A renormalized lower bound for the spin-1 XYZ chain with rhombic anisotropy

Each site n ∈ ℤ has a spin Sₙ of length 1 (ħ = 1), and

H = Σₙ [−SˣₙSˣₙ₊₁ − 0.5 SʸₙSʸₙ₊₁ − 0.8 SᶻₙSᶻₙ₊₁ − 0.25 [(Sˣₙ)² − (Sʸₙ)²]].

Bound the ground-state energy per site, e, by consistent marginals that a matrix-product tensor compresses.

Bounds are rounded outwards (lower ones down, upper ones up). Gaps come from the printed numbers.

Take the matrix-product state with A(+) = [[−20, −7], [−7, −7]], A(0) = [[25, 0], [0, 6]] and A(−) = [[−20, 7], [7, −7]]. On the entries 11, 12, 22 of a symmetric M, its transfer map M → ΣAMAᵀ is [[1425, 0, 98], [0, 528, 0], [98, 0, 134]], with leading eigenvalue 1432.40. Contracting with the fixed point [[0.930, 0], [0, 0.070]] (shown rounded) on both sides gives ⟨SˣₙSˣₙ₊₁⟩ = 0.96929, ⟨SʸₙSʸₙ₊₁⟩ = −0.05724, ⟨SᶻₙSᶻₙ₊₁⟩ = 0.08006 and ⟨(Sˣₙ)² − (Sʸₙ)²⟩ = 0.54546, so e ≤ −1.1410. Bond dimension χ = 16 gives e ≤ −1.141504. The best product state found has −1.128906, which puts the correlation energy at about 0.012598. Gaps to −1.141504, in brackets below, are fractions of that.

Minimizing the energy over density matrices of a window whose left and right marginals agree gives e ≥ −1.202 on 2 sites (480%), −1.154 on 3 (99%), −1.1447 on 4 (25%) and −1.14243 on 5 (7.4%), the last in 2 s.

Beyond four sites, keep only ω = (1⊗W⊗1)ρ(1⊗W⊗1)ᵀ, of side 9χ², where W sends the inner spins to the product of their matrices: ++ → [[449, 189], [189, 98]], +0 → [[−500, −42], [−175, −42]], +− → [[351, −91], [91, 0]], 0+ → [[−500, −175], [−42, −42]], 00 → [[625, 0], [0, 36]], 0− → [[−500, 175], [42, −42]], −+ → [[351, 91], [−91, 0]], −0 → [[−500, 42], [175, −42]], −− → [[449, −189], [−189, 98]], and so on. If R and L multiply in one more spin's matrix on the right and on the left, the next length's ω′ ⪰ 0 has tr_right ω′ = (1⊗R)ω(1⊗R)ᵀ and tr_left ω′ = (L⊗1)ω(L⊗1)ᵀ. The state is also averaged over the rotation by π about z and the rotation by π about x, which the four-site ρ must respect. The true state meets all these conditions whatever the tensor, so each entry below is a lower bound on e. A column ends when it stalls, closes the gap or grows costly.

sites | side of ρ | the tensor above | a χ = 3 tensor with energy −1.141503
6 | 729 | −1.14186 (2.8%), 0.3 s | −1.14180 (2.3%), 2 s
8 | 6561 | −1.14161 (0.84%), 0.6 s | −1.141541 (0.29%), 5 s
12 | 3¹² | −1.141574 (0.56%), 1 s | −1.141507 (0.024%), 12 s
16 | 3¹⁶ | −1.141574 (0.56%), 1 s | not run

Compression leaves a gap of 0.000003 at best in this table, 309 times smaller than the 0.000926 of five full sites. A random χ = 2 tensor gives −1.14186 (2.8%) on 12 sites. Altogether −1.141507 ≤ e ≤ −1.141504. The lower bound comes from the table's entry for 12 sites and χ = 3, and the upper from the state with χ = 16, by separate certificates that are not printed.

uncertified mean | optimum on 12 sites, χ = 3 | a trial state of large χ
SˣₙSˣₙ₊₁ | 0.9734 | 0.9734
SʸₙSʸₙ₊₁ | −0.0570 | −0.0570
SᶻₙSᶻₙ₊₁ | 0.0773 | 0.0773
(Sˣₙ)² − (Sʸₙ)² | 0.5388 | 0.5388